A band-filling lower bound for the Hubbard model on the honeycomb lattice at n = 5/6

Spin-½ electrons move on an infinite two-dimensional lattice with sites A and B in each cell. Each cell's bonds, with the far end's cell offset in brackets, are A–B, B–A(1,0), B–A(0,1). Each site has three bonds.

  H = −Σ_bonds t T_ij + Σ_sites U d_i,

with T_ij = Σ_σ (c†_iσ c_jσ + h.c.), n_i = n_i↑ + n_i↓ and d_i = n_i↑ n_i↓. Here t = 1 and U = 6. There are n = 5/6 electrons per site, or 5/3 per cell, and e is the ground-state energy per site. How well does Pauli's principle for the Hubbard operators bound e?

Bounds are rounded outwards (lower ones down, upper ones up). Gaps and percentages come from the printed numbers.

All sites are equivalent, so a ground state averaged over lattice symmetries and spin rotations has ⟨n_iσ⟩ = 5/12. Split c_σ into ξ_σ = c_σ(1 − n_−σ) and η_σ = c_σ n_−σ. Their mean anticommutators are 7/12 and 5/12, with no cross term. On a site Σ_σ η†η = 2d and ξ†η = 0, so for any μ and λ, H − μN is a quadratic form in (ξ, η). Each level ε of the hopping matrix gives it the block [[ε − μ, ε − λ], [ε − λ, ε − μ + 3]]. Since 0 ≤ A†A ≤ {A, A†} for any sum A of these operators, the matching block of occupations lies between 0 and diag(7/12, 5/12). Its least energy f is the sum of the negative eigenvalues of that diagonal matrix times the form's block. They solve E² − τE + D = 0, with τ the product's trace and D its determinant. With both spins,
  e ≥ (5/6)μ + 2 avg f(ε),
where avg is the mean over the levels.

At wave vector k the levels solve ε² − 3 − 2 cos k₁ − 2 cos k₂ − 2 cos(k₁ − k₂) = 0. Let w sum the products of t over the walks of j steps from A to each site. By j:
    1: 1 on B(−1,0), B(0,−1), B. Σw² = 3.
    2: 3 on A; 1 on A(−1,0), A(−1,1), A(0,−1), A(0,1), A(1,−1), A(1,0). Σw² = 15.
    3: 5 on B(−1,0), B(0,−1), B; 2 on B(−1,−1), B(−1,1), B(1,−1); 1 on B(−2,0), B(−2,1), B(0,−2), B(0,1), B(1,−2), B(1,0). Σw² = 93.
    4: 15 on A; 8 on A(−1,0), A(−1,1), A(0,−1), A(0,1), A(1,−1), A(1,0); 2 on A(−2,1), A(−1,−1), A(−1,2), A(1,−2), A(1,1), A(2,−1); 1 on A(−2,0), A(−2,2), A(0,−2), A(0,2), A(2,−2), A(2,0). Σw² = 639.
    5: 31 on 3 sites; 18 on 3 sites; 11 on 6 sites; 3 on 6 sites; 2 on 3 sites; 1 on 6 sites. Σw² = 4653.
    6: 93 on A; 60 on 6 sites; 24 on 6 sites; 15 on 6 sites; 3 on 12 sites; 1 on 6 sites. Σw² = 35169.
The moment M_j = avg ε^j is (−1)^j w at the start, and M_2j = Σw². So M_2 = 3, M_4 = 15, M_6 = 93 and M_8 = 639, and odd ones vanish.

A site's |t| add up to 3, so x = ε/3 lies in [−1, 1], and any polynomial p(x) ≤ f there gives a bound. It suffices that p ≤ 0, p ≤ τ and p² − τp + D ≥ 0, which exact root isolation confirms. The mean of x^j is M_j/3^j.
  μ = 0.4, λ = −0.6: τ = ε + 0.85, D = (35/144)ε − 49/144, p = −1.117x² + 1.228x − 0.338, and 1/3 + 2(−0.338 − 1.117 × 1/3) gives e ≥ −1.0874.
  μ = 0.3, λ = −0.6: τ = ε + 0.95, D = (7/24)ε − 0.284375, p = 0.463x⁴ + 0.117x³ − 1.474x² + 1.139x − 0.246, and 0.25 + 2(−0.246 − 1.474 × 1/3 + 0.463 × 5/27) gives e ≥ −1.0532.
  μ = 0.3, λ = −0.7: τ = ε + 0.95, D = (35/144)ε − 91/288, p = −0.093x⁶ − 0.099x⁵ + 0.476x⁴ + 0.257x³ − 1.352x² + 1.079x − 0.269, and 0.25 + 2(−0.269 − 1.352 × 1/3 + 0.476 × 5/27 − 0.093 × 31/243) gives e ≥ −1.0368.
For the last, with each entry rounded from its exact value:
ε | τ | D | roots | f | p
−3 | −2.050 | −1.045 | −2.473, 0.423 | −2.473 | −2.475
−2.25 | −1.300 | −0.863 | −1.784, 0.484 | −1.784 | −1.790
−1.5 | −0.550 | −0.681 | −1.145, 0.595 | −1.145 | −1.147
−0.75 | 0.200 | −0.498 | −0.613, 0.813 | −0.613 | −0.625
0 | 0.950 | −0.316 | −0.261, 1.211 | −0.261 | −0.269
0.75 | 1.700 | −0.134 | −0.075, 1.775 | −0.075 | −0.078
1.5 | 2.450 | 0.049 | 0.020, 2.430 | 0 | −0.010
2.25 | 3.200 | 0.231 | 0.074, 3.126 | 0 | −0.001
3 | 3.950 | 0.413 | 0.108, 3.842 | 0 | −0.001

Upper bounds come from trial states. Uncorrelated sites, filled at random so as to minimize just the on-site terms, have energy 0. A Hartree–Fock state in a tripled cell (local spins up to 0.40, a net spin of 0.08 per site, densities that differ by up to 0.41 on equivalent sites) gives e ≤ −0.6214. Separate strips holding 11/12 of the bonds, in matrix-product states of bond dimension 120, give e ≤ −0.7367. A gap is the distance from a lower bound to −0.7367, relative to the energy 0.7367 gained over the uncorrelated sites.

Higher degrees use longer walks:
highest degree allowed | μ | λ | lower bound | gap | seconds
2 | 0.4 | −0.6 | −1.0874 | 48% | 0.1
4 | 0.3 | −0.6 | −1.0532 | 43% | <0.1
6 | 0.3 | −0.7 | −1.0368 | 41% | 0.1
8 | 0.3 | −0.74 | −1.0297 | 40% | 0.1
12 | 0.3 | −0.74 | −1.0254 | 39% | 0.2
16 | 0.3 | −0.74 | −1.0250 | 39% | 0.3
24 | 0.3 | −0.74 | −1.0244 | 39% | 0.4

Bounding the two parts of H separately gives −1.4812 for the free band (at degree 24) and 0 for the on-site term, a gap of 101%. The table's last row closes 61% of that. With λ = μ, so that no multiple of ξ†η = 0 is added to H − μ Σ c†c, degree 24 gives −1.2585 in place of −1.0244.

Anderson's bound instead spreads one cell of H − μN over equivalent terms of an operator h on the sites A01 B01 A02 B10 A11 B11, numbered from 1, and takes its lowest level over all particle numbers. Sites are named by position, so B10 is site B of cell (1,0). The best weights, at μ = 1.26, round to
  h = −1.95(T_12 + T_23 + T_45 + T_56)/4 − 1.05 T_25 + 2.85(d_1 + d_3 + d_4 + d_6)/4 + 9.15(d_2 + d_5)/2 − 0.62(n_1 + n_3 + n_4 + n_6)/4 − 1.9(n_2 + n_5)/2.
With 0, 1, 2, … electrons the lowest levels are about 0.00, −2.23, −3.52, −3.87, −4.159, −4.160, −4.149, −3.67, −3.20, −2.35, −1.40, 2.17, 6.96. The proved minimum gives e ≥ [−4.1597 + 1.26 × 5/3]/2 ≥ −1.0299.
Below, n varies, and new upper bounds are from mean-field states.
n | separate parts | degree 24 | cluster | upper bound
1/4 | −0.6457 | −0.6337 | −0.7083 | −0.5520
1/2 | −1.0993 | −1.0157 | −1.1075 | −0.7872
3/4 | −1.4048 | −1.0970 | −1.1201 | −0.6856
5/6 | −1.4812 | −1.0244 | −1.0299 | −0.7367
1 | −1.5761 | −0.7331 | −0.7224 | −0.4748
The cluster beats the degree-24 bound at n = 1.

Result: −1.0244 ≤ e ≤ −0.7367, a gap of 39%. The lower bound comes from band filling at degree 24, by a separate certificate that is not shown. The best mean-field energy found, −0.6214, is too high by 0.1153 to 0.4030.